Density-matrix conditions for a C₁₂H₁₂ non-Kekulé diradical with one square in the Hubbard model

The molecule is C₁₂H₁₂, with the SMILES [CH2]C(=C)C1=CC(C=C([CH2])C=C)=C1. Its 12 carbons, numbered in that order, have one π orbital each, and the 12 bonds are 1–2–3, 4–5–6–7–8–9, 10–11, 2–4, 4–12, 6–12 and 8–10. The Hamiltonian is H = −t Σ hᵢⱼ + U Σ nᵢ↑nᵢ↓, where hᵢⱼ = Σσ (c†ᵢσ cⱼσ + h.c.) hops along a bond. Here t = 1 and U = 4, so energies are in units of t.

We bound E₀, the lowest energy of this finite lattice model with 12 π electrons and any spin, by minimizing ⟨H⟩ under conditions that every two-electron density matrix obeys. The dual solutions are verified in interval arithmetic.

Bounds are rounded outwards (lower ones down, upper ones up, after a tiny safety margin that can shift even round values). Gaps, gains and their percentages come from the printed numbers.

The Hückel levels are ±2.346, ±1.886, ±1.465, ±0.803, ±0.384 and 0 (twice), so 12 free electrons leave an open shell, with two in the two orbitals at 0. The best determinant found, which breaks spin symmetry with |n↑ − n↓| up to 0.89, gives E₀ ≤ −5.421 and a Lanczos vector of spin 0 over 853,776 determinants gives E₀ ≤ −6.455, a correlation energy of 1.034.

Averaged over spin rotations and the four permutations of the atoms that preserve H, the one- and two-electron density matrices have 2967 distinct entries, which fix ⟨H⟩ and are tied by ⟨Σnᵢ⟩ = 12 and ⟨c†c(Σnᵢ − 12)⟩ = 0. Condition D asks for ⟨A†A⟩ ≥ 0 for every combination A of products cc, which gives blocks of 78 singlet and 66 triplet pairs. Alone, it lets all 66 electron pairs take the ground state of two electrons with the one-body terms divided by 11. That energy is at least −0.3887 for a singlet and −0.3848 for a triplet, so E₀ ≥ 66×(−0.3887) = −25.6542. This puts 9.57 electrons in one orbital.

Q does the same for c†c†, and G for c†c less a constant, with 144 charge and 144 spin operators. T1 and T2 ask for ⟨A†A + AA†⟩ ≥ 0 with A made of ccc or of c†cc, in which three-electron terms cancel. Here their terms lie on at most two atoms or on one of the 16 connected triples. Symmetry splits the blocks further.

conditions | largest block | seconds | E₀ ≥ | gap/correlation energy
DQ | 57 | 9.1 | −9.597 | 304%
DG | 102 | 23 | −6.978 | 51%
DQG | 102 | 25 | −6.906 | 44%
DQG + T1 | 113 | 32 | −6.752 | 29%
DQG + T2 terms within a bond | 102 | 26 | −6.906 | 44%
DQG + T2 terms on any two atoms | 286 | 42 | −6.723 | 26%
DQG + T1 + T2 | 349 | 67 | −6.629 | 17%

The optima found violate the missing conditions by these lowest eigenvalues, for A with a unit vector of coefficients over distinct products of spin orbitals.

optimum | Q (singlet, triplet) | G (charge, spin) | T1 (spin ½, 3/2) | T2 (spin ½, 3/2)
D | −4.7, −4.7 | −20, −48 | −3.6, −2.4 | −21, −20
DQ | imposed | −0.90, −0.79 | −0.13, −0.064 | −0.86, −0.73
DG | −0.079, −0.013 | imposed | −0.059, −0.029 | −0.079, −0.036
DQG | imposed | imposed | −0.018, −0.029 | −0.052, −0.040
DQG + T1 | imposed | imposed | imposed | −0.034, −0.027

A most violated T2 operator at the DQG optimum has 1%, 98% and 1% of its weight on one, two and three atoms. Of the 0.277 that T1 and T2 gain together, T1 alone brings 56% and T2 within bonds 0%. Taking one block out of DQG lowers its unrounded bound by 0.396 for G's spin block, 0.169 for G's charge block, 0.068 for D's singlets and 0.068 for Q's singlets, and by under 0.001 for D's triplets or Q's triplets. Some of the uncertified optimal moments compare with the symmetry-averaged trial state's as follows.

moment | DQ | DQG | all five | trial state
⟨n₁↑n₁↓⟩ | 0.035 | 0.052 | 0.054 | 0.056
⟨n₂↑n₂↓⟩ | 0.059 | 0.111 | 0.120 | 0.120
⟨n₄↑n₄↓⟩ | 0.054 | 0.096 | 0.105 | 0.111
⟨n₅↑n₅↓⟩ | 0.039 | 0.070 | 0.073 | 0.076
⟨n₆↑n₆↓⟩ | 0.055 | 0.103 | 0.110 | 0.113
⟨h₁₂⟩ | 1.143 | 0.970 | 0.968 | 0.981
⟨h₂₄⟩ | 0.607 | 0.759 | 0.754 | 0.697
⟨h₄₅⟩ | 0.969 | 0.824 | 0.834 | 0.852
⟨h₅₆⟩ | 0.668 | 0.733 | 0.722 | 0.684
⟨h₆₇⟩ | 1.291 | 1.032 | 1.041 | 1.074
⟨S₁·S₂⟩ | −0.916 | −0.362 | −0.345 | −0.342
⟨S₂·S₄⟩ | −0.248 | −0.204 | −0.180 | −0.163
⟨S₄·S₅⟩ | −0.696 | −0.266 | −0.298 | −0.311
⟨S₅·S₆⟩ | −0.334 | −0.224 | −0.242 | −0.216
natural occupation 5 | 1.770 | 1.442 | 1.433 | 1.464
natural occupation 6 | 1.000 | 1.000 | 1.000 | 1.000
natural occupation 7 | 1.000 | 1.000 | 1.000 | 1.000
natural occupation 8 | 0.230 | 0.558 | 0.567 | 0.536

As U varies, the first three rungs give these lower bounds.

U | best determinant | trial spin | E₀ ≤ | DQ | DG | DQG | last gap/correlation energy
−4 | −29.421 | 0 | −30.455 | −264.001 | −31.032 | −30.906 | 44%
1 | −11.055 | 0 | −11.271 | −12.020 | −11.348 | −11.333 | 29%
2 | −8.584 | 0 | −9.255 | −10.982 | −9.493 | −9.450 | 29%
4 | −5.421 | 0 | −6.455 | −9.597 | −6.978 | −6.906 | 44%
8 | −2.923 | 0 | −3.776 | −7.916 | −4.418 | −4.364 | 69%
16 | −1.490 | 0 | −1.993 | −6.067 | −2.491 | −2.471 | 95%